The head of the 2 ← 0 band of ¹²³Sb¹⁹F

For the ³Σ⁻ state of ¹²³Sb¹⁹F, with electron spin ignored, let ρ = r/(1.937 Å) > 0 be the scaled bond length and z = 1 − 1/ρ. At rotational quantum number J, in cm⁻¹,

H_J = 0.273(−d²/dρ² + J(J + 1)/ρ²) + V, V = 324300z² − 421000z³ − 139000z⁴ − 665000z⁵ + 12000000z⁶.

The constant B = 0.273 belongs to the reduced mass 16.455 u. V was fitted to B3LYP/def2-TZVPP energies from 1.73 to 2.27 Å (rms error 2 cm⁻¹ about its unrounded minimum) and made to keep a single well outside that range; the rounded numbers define H_J.

Its eigenvalues are E(v, J), v = 0, 1, …. The R branch has lines R(J) = E(2, J + 1) − E(0, J). Find a J at which they stop rising and turn back, and prove it. All claims are about this model, not about experiment.

Bounds, including derived ones, are rounded outwards (lower ones down, upper ones up). Widths come from the rounded bounds, not all of which are printed.

An uncertified grid solution has rotational constants B₀ = 0.272133 and B₂ = 0.268652. With m = J + 1 the lines are then near 1172.94 + 0.540785m − 0.003481m², highest at J ≈ 76.7. The centrifugal term −4Dm³, with D = 0.273²/324300 = 2.30×10⁻⁷, moves this to 74.4, and the grid's own lines peak at J = 74. A proof needs opposite signs for

R(74) − R(73) = E(2, 75) − E(2, 74) − E(0, 74) + E(0, 73),
R(75) − R(74) = E(2, 76) − E(2, 75) − E(0, 75) + E(0, 74).

Upper bounds alone decide neither. Sharp lower bounds up to v = 2 need a rough one on v = 3. Sturm's theorem gives V ≥ 245000z² on z < 1. This Kratzer potential has the exact levels 245000·(1 − g/n²), with g = 245000/0.273 = 897435.897 and n = v + ½ + √(g + (J + ½)²). Hence E(3, 73) ≥ 3250.2 (n = 953.677956), E(3, 74) ≥ 3289.7 (n = 953.755833), E(3, 75) ≥ 3329.7 (n = 953.834755) and E(3, 76) ≥ 3370.2 (n = 953.914724).

At J = 75, the 3 functions ρ^(1071 + k) exp(−1060ρ), k = 0, 1, 2, have Ritz values θ = 1840.579, 2420.162, 2994.187, rounded up. The residuals (H − θᵢ)φᵢ of the Ritz vectors have the Gram matrix

G ≈ [112.91, −57.336, 39.302; −57.336, 441.84, −191.73; 39.302, −191.73, 1079.5].

The distances to 3329.7 are d = 1489.1, 909.54, 335.51. Lehmann's lower bounds are the eigenvalues of the matrix form of Temple's formula,

θᵢδᵢⱼ − Gᵢⱼ/√(dᵢdⱼ) ≈ [1840.503, 0.049, −0.056; 0.049, 2419.676, 0.347; −0.056, 0.347, 2990.969],

namely E(0, 75) ≥ 1840.502, E(1, 75) ≥ 2419.675 and E(2, 75) ≥ 2990.968.

The table's first two rows take their upper bounds from ρ^1071 to ρ^1073, times exp(−1060ρ), and each later row adds one power at either end. Widths of enclosures are relative to 2B = 0.546, the spacing of lines near the band's origin. Bounds that are not printed are kept to 7 decimals. Lehmann's times leave out optimizing the Kratzer potential and the exponents.

lower bounds | width of E(0, 75) | width of E(2, 75) | R(74) − R(73) | R(75) − R(74) | time
Kratzer | 7010% | 31500% | [−211, 211] | [−210, 211] | 300 ms
Lehmann, 3 functions | 14% | 590% | [−3.3, 3.3] | [−3.4, 3.4] | 20 ms
Lehmann, 5 functions | 0.0095% | 554% | [−3.1, 3.1] | [−3.1, 3.1] | 30 ms
Lehmann, 7 functions | 0.00033% | 0.91% | [−0.001, 0.010] | [−0.0078, 0.0022] | 30 ms
Lehmann, 9 functions | 1.8×10⁻⁵% | 0.014% | [0.00454, 0.00470] | [−0.00294, −0.00276] | 30 ms
Lehmann, 11 functions | 1.8×10⁻⁵% | 0.00064% | [0.0046191, 0.0046263] | [−0.0028465, −0.0028393] | 40 ms

Both signs are first decided with 9 functions. The last row gives

J | E(0, J) | E(2, J + 1) | R(J)
73 | [1760.1827046, 1760.1827047] | [2953.6673268, 2953.6673303] | [1193.4846221, 1193.4846257]
74 | [1800.0845372, 1800.0845373] | [2993.5737821, 2993.5737856] | [1193.4892448, 1193.4892484]
75 | [1840.5152464, 1840.5152465] | [3034.0016484, 3034.0016519] | [1193.4864019, 1193.4864055]

So the R branch of ¹²³Sb¹⁹F turns back at J = 74, about 20.5 cm⁻¹ above the band's origin. The rigid estimate 76.7 is 3 lines too late, and the corrected one, 74.4, names the right line.

Gaps and ratios use the printed bounds unless stated. Intermediate decimals and uncertified values are each rounded from full precision, but the formula for the lines and both estimates of J use the printed constants.